Limits on short-range order in an alloy on the stacked triangular lattice

The infinite stacked triangular lattice consists of the integer points (x, y, z), with metric R² = x² + xy + y² + 2z². A fraction θ of the sites hold solute atoms (n = 1), and the rest host atoms (n = 0). Each symmetry class of pairs has a mean P = ⟨nᵢnⱼ⟩ and a Warren–Cowley parameter α = (P − θ²)/(θ − θ²).

class | R² | example | pairs per site
1 | 1 | (0,0,0) to (1,0,0) | 3
2 | 2 | (0,0,0) to (0,0,1) | 1
3′ | 3 | (0,0,0) to (1,1,0), Δz = 0 | 3
4 | 4 | (0,0,0) to (2,0,0) | 3

Bound α₄ from both sides, over all arrangements with (θ, α₁, α₂, α₃′) = (1/6, 0.5, 0.05, 0.5), (1/6, 0.05, 0.7, 0), (1/4, −0.2, 0.35, −0.3), (1/2, −0.3, −0.9, −0.3) or (1/2, −0.3, 0.8, 0).

An inequality that holds in every state of a small cluster can be averaged over all the cluster's symmetry images. That makes it a linear constraint on the moments (θ, P₁, P₂, P₃′, P₄) in any configuration, periodic or not. Below, a, b, c, … are the values on a cluster's sites, in order, and brackets give the classes of their pairs. Coexisting domains of periodic structures attain any weighted mean of their moments.

For (1/6, 0.5, 0.05, 0.5), P = (1 + 5α)/36.
Trivially P₁ ≥ 0, so α₁ ≥ −1/5. Let I be the pure host, with moments (0, 0, 0, 0, 0). Let II be solute atoms only at (0,0,0), with periods (0,0,1), (2,0,0), (0,2,0) (4-site cell, space group P6/mmm), with moments (1/4, 0, 1/4, 0, 1/4). The mixture (1/3) I + (2/3) II attains it.
On the pair a (0,0,0), b (1,0,0) [in class 1], L₁ = ⟨b(1−a)⟩ = θ − P₁ ≥ 0.
P₁ = θ − L₁ ≤ 1/6, so α₁ ≤ 1. Let III be the pure solute, with moments (1, 1, 1, 1, 1). The mixture (5/6) I + (1/6) III attains it.

Now fix α₁ = 0.5, so that P₁ = 7/72.
Trivially P₂ ≥ 0, so α₂ ≥ −1/5. Let IV be solute atoms only at (0,0,0), (1,0,1), (0,1,2), with periods (2,0,0), (0,2,0), (0,0,3) (12-site cell, space group P6₄22), with moments (1/4, 0, 0, 0, 1/4). Let V be solute atoms only where z ≡ 0 mod 2 (2-site cell, space group P6/mmm), with moments (1/2, 1/2, 0, 1/2, 1/2). The mixture (19/36) I + (5/18) IV + (7/36) V attains it.
On (0,0,0), (0,0,1) [in class 2], L₂ = ⟨b(1−a)⟩ = θ − P₂ ≥ 0.
P₂ = θ − L₂ ≤ 1/6, so α₂ ≤ 1. Let VI be host atoms only where x − y ≡ 0 mod 3 (3-site cell, space group P6/mmm), with moments (2/3, 1/3, 2/3, 2/3, 1/3). The mixture (55/72) I + (5/24) VI + (1/36) III attains it.

Now fix α₂ = 0.05, so that P₁ = 7/72 and P₂ = 5/144.
On the centred triangle a (1,−1,0), b (−1,0,0), c (0,0,0), d (0,1,0) [ac, bc, cd in class 1; ab, ad, bd in 3′], the integer N = a+b−c+d has ⟨N⟩ = 2θ and ⟨N²⟩ = 4θ − 6P₁ + 6P₃′, so N(N−1) ≥ 0 gives L₃ = θ − 3P₁ + 3P₃′ ≥ 0.
P₃′ = (3P₁ + L₃ − θ)/3 ≥ 1/24, so α₃′ ≥ 1/10. Let VII be solute atoms only where x + y + z ≡ 0 mod 3 (3-site cell, space group C2/m), with moments (1/3, 1/9, 0, 0, 1/9). Let VIII be solute atoms only where y + 2z ≡ 0, 1 mod 4 (4-site cell, space group Cmcm), with moments (1/2, 1/3, 0, 1/6, 1/6). Let IX be solute atoms only where y ≡ 0, 1 mod 4 (4-site cell, space group Pmma), with moments (1/2, 1/3, 1/2, 1/6, 1/6). The mixture (5/8) I + (1/8) VII + (13/72) VIII + (5/72) IX attains it.
On (0,0,0), (1,1,0) [in class 3′], L₄ = ⟨b(1−a)⟩ = θ − P₃′ ≥ 0.
P₃′ = θ − L₄ ≤ 1/6, so α₃′ ≤ 1. Let X be solute atoms only where 2x − 2y + 3z ≡ 0, 1, 2 mod 6 (6-site cell, space group P6/mmm), with moments (1/2, 1/6, 0, 1/2, 1/6). The mixture (101/144) I + (5/24) X + (1/18) V + (5/144) III attains it.

Now fix α₃′ = 0.5, so that P₁ = 7/72, P₂ = 5/144 and P₃′ = 7/72.
On a (0,0,0), b (1,0,0), c (2,0,0), d (0,1,0), e (0,2,0) [ab, ad, bc, bd, de in 1; be, cd in 3′; ac, ae, ce in 4], N = a−b+c−d+e has ⟨N⟩ = θ and ⟨N²⟩ = 5θ − 6P₁ − 4P₃′ + 6P₄, so N(N−1) ≥ 0 gives L₅ = 2θ − 3P₁ − 2P₃′ + 3P₄ ≥ 0.
P₄ = (3P₁ + 2P₃′ + L₅ − 2θ)/3 ≥ 11/216, so α₄ ≥ 1/6. Let XI be solute atoms only where x − y − z ≡ 0 mod 3 (3-site cell, space group R-3m), with moments (1/3, 0, 0, 1/3, 0). Let XII be solute atoms only where x − y + 4z ≡ 0, 1, 2, 3 mod 8 (8-site cell, space group Cmcm), with moments (1/2, 1/3, 0, 1/4, 1/6). Let XIII be solute atoms only where x − y ≡ 0, 1, 2, 3 mod 8 (8-site cell, space group Pmma), with moments (1/2, 1/3, 1/2, 1/4, 1/6). The mixture (47/72) I + (1/18) XI + (49/216) XII + (11/216) XIII + (1/72) VI attains it.
On (0,0,0), (2,0,0) [in class 4], L₆ = ⟨b(1−a)⟩ = θ − P₄ ≥ 0.
P₄ = θ − L₆ ≤ 1/6, so α₄ ≤ 1. Let XIV be solute atoms only where y + z ≡ 0 mod 2 (2-site cell, space group Immm), with moments (1/2, 1/6, 0, 1/6, 1/2). The mixture (101/144) I + (5/24) XIV + (1/18) V + (5/144) III attains it. These bounds on α₄ span 69% of a lone pair's range, −1/5 to 1. They rule out α₄ = 0.

For (1/6, 0.05, 0.7, 0), P = (1 + 5α)/36, so P₁ = 5/144, P₂ = 1/8 and P₃′ = 1/36.
Trivially P₄ ≥ 0, so α₄ ≥ −1/5. Let XV be solute atoms only where 2x − y ≡ 0 mod 7 (7-site cell, space group P6/m), with moments (1/7, 0, 1/7, 0, 0). Let XVI be solute atoms only where x − y + 3z ≡ 0, 1 mod 6 (6-site cell, space group Imma), with moments (1/3, 1/9, 0, 1/9, 0). Let XVII be solute atoms only at (0,0,0), (1,2,0), (0,3,0), (1,3,0), with periods (0,0,1), (2,2,0), (−2,4,0) (12-site cell, space group Cmmm), with moments (1/3, 5/36, 1/3, 1/18, 0). The mixture (2/9) I + (35/72) XV + (1/48) XI + (5/48) XVI + (1/6) XVII attains it.
On a (1,−1,0), b (0,0,0), c (2,0,0), d (0,1,0), e (1,1,0) [ab, bd, ce, de in 1; ac, ad, be, cd in 3′; ae, bc in 4], N = a−b+c+d−e has ⟨N⟩ = θ and ⟨N²⟩ = 5θ − 8P₁ + 8P₃′ − 4P₄, so N(N−1) ≥ 0 gives L₇ = θ − 2P₁ + 2P₃′ − P₄ ≥ 0.
P₄ = θ − 2P₁ + 2P₃′ − L₇ ≤ 11/72, so α₄ ≤ 9/10. The mixture (11/24) I + (4/9) II + (1/24) XIV + (1/24) VIII + (1/72) III attains it. These bounds on α₄ span 92% of a lone pair's range, −1/5 to 1.

For (1/4, −0.2, 0.35, −0.3), P = (1 + 3α)/16, so P₁ = 1/40, P₂ = 41/320 and P₃′ = 1/160.
On the centred hexagon a (1,0,0), b (2,0,0), c (0,1,0), d (1,1,0), e (2,1,0), f (0,2,0), g (1,2,0) [ab, ac, ad, bd, be, cd, cf, de, df, dg, eg, fg in 1; ae, af, bc, bg, cg, ef in 3′; ag, bf, ce in 4], N = a+b+c+d+e+f+g has ⟨N⟩ = 7θ and ⟨N²⟩ = 7θ + 24P₁ + 12P₃′ + 6P₄, so (N−1)(N−2) ≥ 0 gives L₈ = 1 − 7θ + 12P₁ + 6P₃′ + 3P₄ ≥ 0.
P₄ = (7θ + L₈ − 1 − 12P₁ − 6P₃′)/3 ≥ 11/80, so α₄ ≥ 2/5. Let XVIII be solute atoms only where 3x + y + 4z ≡ 0, 2 mod 8 (8-site cell, space group Fmmm), with moments (1/4, 1/24, 0, 0, 1/12). Let XIX be solute atoms only where 2x − y ≡ 0, 3 mod 7 (7-site cell, space group P2/m), with moments (2/7, 1/21, 2/7, 1/21, 1/21). The mixture (7/160) XV + (3/80) IV + (27/80) II + (9/20) XVIII + (21/160) XIX attains it.
P₄ = θ − 2P₁ + 2P₃′ − L₇ ≤ 17/80, so α₄ ≤ 4/5. The mixture (3/40) I + (21/80) IV + (41/80) II + (9/80) VII + (3/80) VIII attains it. These bounds on α₄ span 30% of a lone pair's range, −1/3 to 1. They rule out α₄ = 0.

For (1/2, −0.3, −0.9, −0.3), P = (1 + α)/4, so P₁ = 7/40, P₂ = 1/40 and P₃′ = 7/40.
On the sites of L₈, N = a+b+c+d+e+f+g has ⟨N⟩ = 7θ and ⟨N²⟩ = 7θ + 24P₁ + 12P₃′ + 6P₄, so (N−3)(N−4) ≥ 0 gives L₉ = 2 − 7θ + 4P₁ + 2P₃′ + P₄ ≥ 0.
P₄ = 7θ + L₉ − 2 − 4P₁ − 2P₃′ ≥ 9/20, so α₄ ≥ 4/5. Let XX be solute atoms only where 2x + y + 2z ≡ 0, 1 mod 4 (4-site cell, space group Cmcm), with moments (1/2, 1/6, 0, 1/3, 1/6). Let XXI be solute atoms only where y ≡ 0 mod 2 (2-site cell, space group Pmmm), with moments (1/2, 1/6, 1/2, 1/6, 1/2). Let XXII be solute atoms only where 3x + y + 4z ≡ 0, 1, 3, 6 mod 8 (8-site cell, space group C2/m), with moments (1/2, 1/4, 0, 1/6, 1/6). The mixture (4/5) XIV + (1/20) XX + (1/20) XXI + (1/10) XXII attains it.
P₄ = θ − L₆ ≤ 1/2, so α₄ ≤ 1. The mixture (1/30) II + (19/20) XIV + (1/60) III attains it. These bounds on α₄ span 10% of a lone pair's range, −1 to 1. They rule out α₄ = 0.

For (1/2, −0.3, 0.8, 0), P = (1 + α)/4, so P₁ = 7/40, P₂ = 9/20 and P₃′ = 1/4.
P₄ = 7θ + L₉ − 2 − 4P₁ − 2P₃′ ≥ 3/10, so α₄ ≥ 1/5. Let XXIII be solute atoms only where x − y ≡ 0, 1 mod 4 (4-site cell, space group Pmma), with moments (1/2, 1/6, 1/2, 1/3, 1/6). The mixture (2/5) XXI + (1/2) XXIII + (1/10) XXII attains it.
On (0,0,0), (2,0,0), (0,1,0) [ac in 1; bc in 3′; ab in 4], (a−b+c)(a−b+c−1) ≥ 0 gives L₁₀ = θ + P₁ − P₃′ − P₄ ≥ 0.
P₄ = θ + P₁ − P₃′ − L₁₀ ≤ 17/40, so α₄ ≤ 7/10. Let XXIV be solute atoms only where x − y ≡ 0 mod 3 (3-site cell, space group P6/mmm), with moments (1/3, 0, 1/3, 1/3, 0). Let XXV be host atoms only where x − y − z ≡ 0 mod 3 (3-site cell, space group R-3m), with moments (2/3, 1/3, 1/3, 2/3, 1/3). The mixture (3/40) XI + (3/40) XXIV + (3/4) XXI + (3/40) XXV + (1/40) III attains it. These bounds on α₄ span 25% of a lone pair's range, −1 to 1. They rule out α₄ = 0.

The searches whose results were kept took 0.07 s, with candidate clusters and inequalities already listed.